Intermediate Hamiltonians for a Woods–Saxon well

In the continuum in three dimensions, H = −21∇² + V(r), in MeV and fm, with V(r) = −50/(1 + e^((r − 5.5)/0.5)). Bound the lowest level E with ℓ = 0 and with ℓ = 1, by splitting off a solvable Coulomb Hamiltonian H₀ and projecting the rest on N functions. Errors, in brackets, are relative to the binding energy.

Bounds are rounded outwards (lower ones down, upper ones up), and the Sturmians' κ and Z in the safe direction. Errors come from the printed numbers.

Write H = H₀ + W with W > 0. By Cauchy–Schwarz, W ≥ Σ|i⟩(B⁻¹)ᵢⱼ⟨j| for any N functions, where Bᵢⱼ = ⟨i|1/W|j⟩. Bazley takes H₀'s lowest eigenstates, so the levels are bounded below by those of an N×N matrix, but capped at the first level of H₀ that is left out. Ritz's upper bound uses ⟨i|W|j⟩ in place of B⁻¹. Integrals and eigenvalues are enclosed in interval arithmetic, and errors are measured from the middle of a validated node count's interval. The tables give that matrix's lowest eigenvalue, the cap, and the resulting bounds.

For ℓ = 0, −43.0763 < E < −43.0762, and the next level is between −25.60 and −25.59. The base potential −209/r leaves W = 209/r − 50/(1 + e^(2r − 11)). H₀'s levels begin −43681/84, −43681/336 and −43681/756, and its first two reduced radial functions are r e^(−209r/42) and (1 − 209r/84)r e^(−209r/84). In the first, ⟨1/W⟩ ≈ 0.001600518, whose inverse 624.798 replaces ⟨W⟩ ≈ 990.025. For N = 2, with normalized functions, B ≈ [[0.001600518, −0.0007200107], [−0.0007200107, 0.009070906]] and B⁻¹ ≈ [[647.934, 51.4303], [51.4303, 114.325]].
N | matrix's lowest | cap | lower | Ritz | lower, next level
1 | 104.8 | −43681/336 | −130.1 (202%) | 471 (1190%) | −131 (412%)
2 | −32.20 | −43681/756 | −57.8 (34%) | −17.3 (60%) | −57.8 (126%)
3 | −46.28 | −32.5007 | −46.3 (7.5%) | −41.4 (3.9%) | −32.6 (27%)
4 | −44.67 | −20.8005 | −44.7 (3.8%) | −42.26 (1.9%) | −28.1 (9.8%)
6 | −43.771 | −10.6125 | −43.78 (1.6%) | −42.80 (0.64%) | −27.3 (6.7%)
The cap sets the lower bound on E at N = 1 and 2.

The deeper base −420/r, tuned for N = 6, has the levels −2100, −525 and −700/3. In its lowest state, ⟨1/W⟩ ≈ 0.000365909, whose inverse 2732.92 replaces ⟨W⟩ ≈ 4150.001. For N = 2, with normalized functions, B ≈ [[0.000365909, −0.000142007], [−0.000142007, 0.00156005]] and B⁻¹ ≈ [[2833.00, 257.880], [257.880, 664.479]].
N | matrix's lowest | cap | lower | Ritz | lower, next level
1 | 632.9 | −525 | −525 (1120%) | 2051 (4860%) | −525 (1950%)
2 | 43.09 | −700/3 | −234 (443%) | 82 (290%) | −234 (814%)
3 | −25.04 | −525/4 | −131.3 (205%) | −17.7 (59%) | −132 (416%)
4 | −40.41 | −84 | −84.0 (95%) | −38.2 (11%) | −84.0 (228%)
6 | −43.1394 | −300/7 | −43.140 (0.15%) | −42.97 (0.25%) | −42.9 (68%)
The cap sets the lower bound on E at N = 1, 2, 3 and 4.

Bound Coulomb states are not complete, but the Sturmians Sₙ, which are r e^(−κr) times Laguerre polynomials orthonormal in the weight 1/r, are. With a base −Z/r, they make H₀ + 21κ² diagonal, with entries 42κ(n + 1) − Z for n = 0, 1, …. Projecting W on Sₙ/r then proves E ≥ −21κ² if that diagonal plus B⁻¹ is positive, and no omitted entry is negative. Any Z ≥ 199 keeps W positive, and Z is taken about as large as the omitted entries allow. The Ritz column uses its own κ, at which −21κ² is its result. For N = 1, κ = 2.49 and Z = 209 give the entries −104.42 and 0.16, and B⁻¹ ≈ 187.696 lifts the first to 83. For N = 2, κ = 1.66 and Z = 209 give the entries −139.28, −69.56 and 0.16. Then B ≈ [[0.005697045, −0.0009016124], [−0.0009016124, 0.007604654]], and the sum [[39.6061, 21.2088], [21.2088, 64.4530]] has determinant 2100.
N | κ | Z | lower | Sturmian Ritz | time
1 | 2.49 | 209 | −130.3 (202%) | −24.4 (43%) | 0.2 s
2 | 1.66 | 209 | −57.9 (34%) | −37.2 (14%) | 0.6 s
3 | 1.4378 | 241 | −43.42 (0.80%) | −41.8 (3.0%) | 0.9 s
4 | 1.4342 | 301 | −43.20 (0.29%) | −42.81 (0.62%) | 1.2 s
6 | 1.43248 | 421 | −43.092 (0.037%) | −43.033 (0.10%) | 1.9 s
From below, six Sturmians beat the best result with six bound states.

For ℓ = 1, −36.3625 < E < −36.3624, and the next level is between −15.41 and −15.40. With the base −209/r, H₀'s levels begin −43681/336, −43681/756 and about −32.5007, and its first two reduced radial functions are r²e^(−209r/84) and (1 − 209r/252)r²e^(−209r/126). In the first, ⟨1/W⟩ ≈ 0.00700488, whose inverse 142.7576 replaces ⟨W⟩ ≈ 210.017. For N = 2, with normalized functions, B ≈ [[0.00700488, −0.00508567], [−0.00508567, 0.0546350]] and B⁻¹ ≈ [[153.105, 14.2517], [14.2517, 19.6299]].
N | matrix's lowest | cap | lower | Ritz | lower, next level
1 | 12.75 | −43681/756 | −57.8 (59%) | 81 (323%) | −57.8 (275%)
2 | −41.303 | −32.5007 | −41.4 (14%) | −28.9 (21%) | −32.6 (112%)
3 | −38.67 | −20.8005 | −38.7 (6.4%) | −34.5 (5.1%) | −20.9 (36%)
4 | −37.59 | −14.4448 | −37.6 (3.4%) | −35.75 (1.7%) | −20.0 (30%)
6 | −36.982 | −8.12519 | −36.99 (1.7%) | −36.16 (0.56%) | −20.0 (30%)
The cap sets the lower bound on E at N = 1.

The deeper base −440/r, tuned for N = 6, has the levels −12100/21, −48400/189 and −3025/21. In its lowest state, ⟨1/W⟩ ≈ 0.001161177, whose inverse 861.195 replaces ⟨W⟩ ≈ 1102.38. For N = 2, with normalized functions, B ≈ [[0.001161177, −0.0004533463], [−0.0004533463, 0.003224053]] and B⁻¹ ≈ [[911.220, 128.130], [128.130, 328.185]].
N | matrix's lowest | cap | lower | Ritz | lower, next level
1 | 285.0 | −48400/189 | −257 (607%) | 527 (1550%) | −257 (1570%)
2 | 19.99 | −3025/21 | −145 (299%) | 40.9 (212%) | −145 (841%)
3 | −25.85 | −1936/21 | −92.2 (154%) | −20.2 (44%) | −92.2 (499%)
4 | −36.174 | −12100/189 | −64.1 (76%) | −35.37 (2.7%) | −64.1 (316%)
6 | −36.3877 | −3025/84 | −36.388 (0.070%) | −36.19 (0.47%) | −36.1 (134%)
The cap sets the lower bound on E at N = 1, 2, 3 and 4.

With Sturmians, the entries are 42κ(n + 2) − Z. For N = 1, κ = 1.66 and Z = 209 give the entries −69.56 and 0.16, and B⁻¹ ≈ 139.218 lifts the first to 70. For N = 2, κ = 1.334 and Z = 224 give the entries −111.944, −55.916 and 0.112. Then B ≈ [[0.00738687, −0.00291169], [−0.00291169, 0.0123830]], and the sum [[37.2601, 35.0833], [35.0833, 33.0892]] has determinant 2.1.
N | κ | Z | lower | Sturmian Ritz | time
1 | 1.66 | 209 | −57.9 (59%) | −24.4 (33%) | 0.2 s
2 | 1.334 | 224 | −37.4 (2.9%) | −33.6 (7.6%) | 0.6 s
3 | 1.3223 | 277 | −36.72 (0.98%) | −35.59 (2.1%) | 0.9 s
4 | 1.3177 | 332 | −36.47 (0.30%) | −35.76 (1.7%) | 1.3 s
6 | 1.31625 | 442 | −36.383 (0.057%) | −36.24 (0.34%) | 1.4 s
From below, six Sturmians beat the best result with six bound states.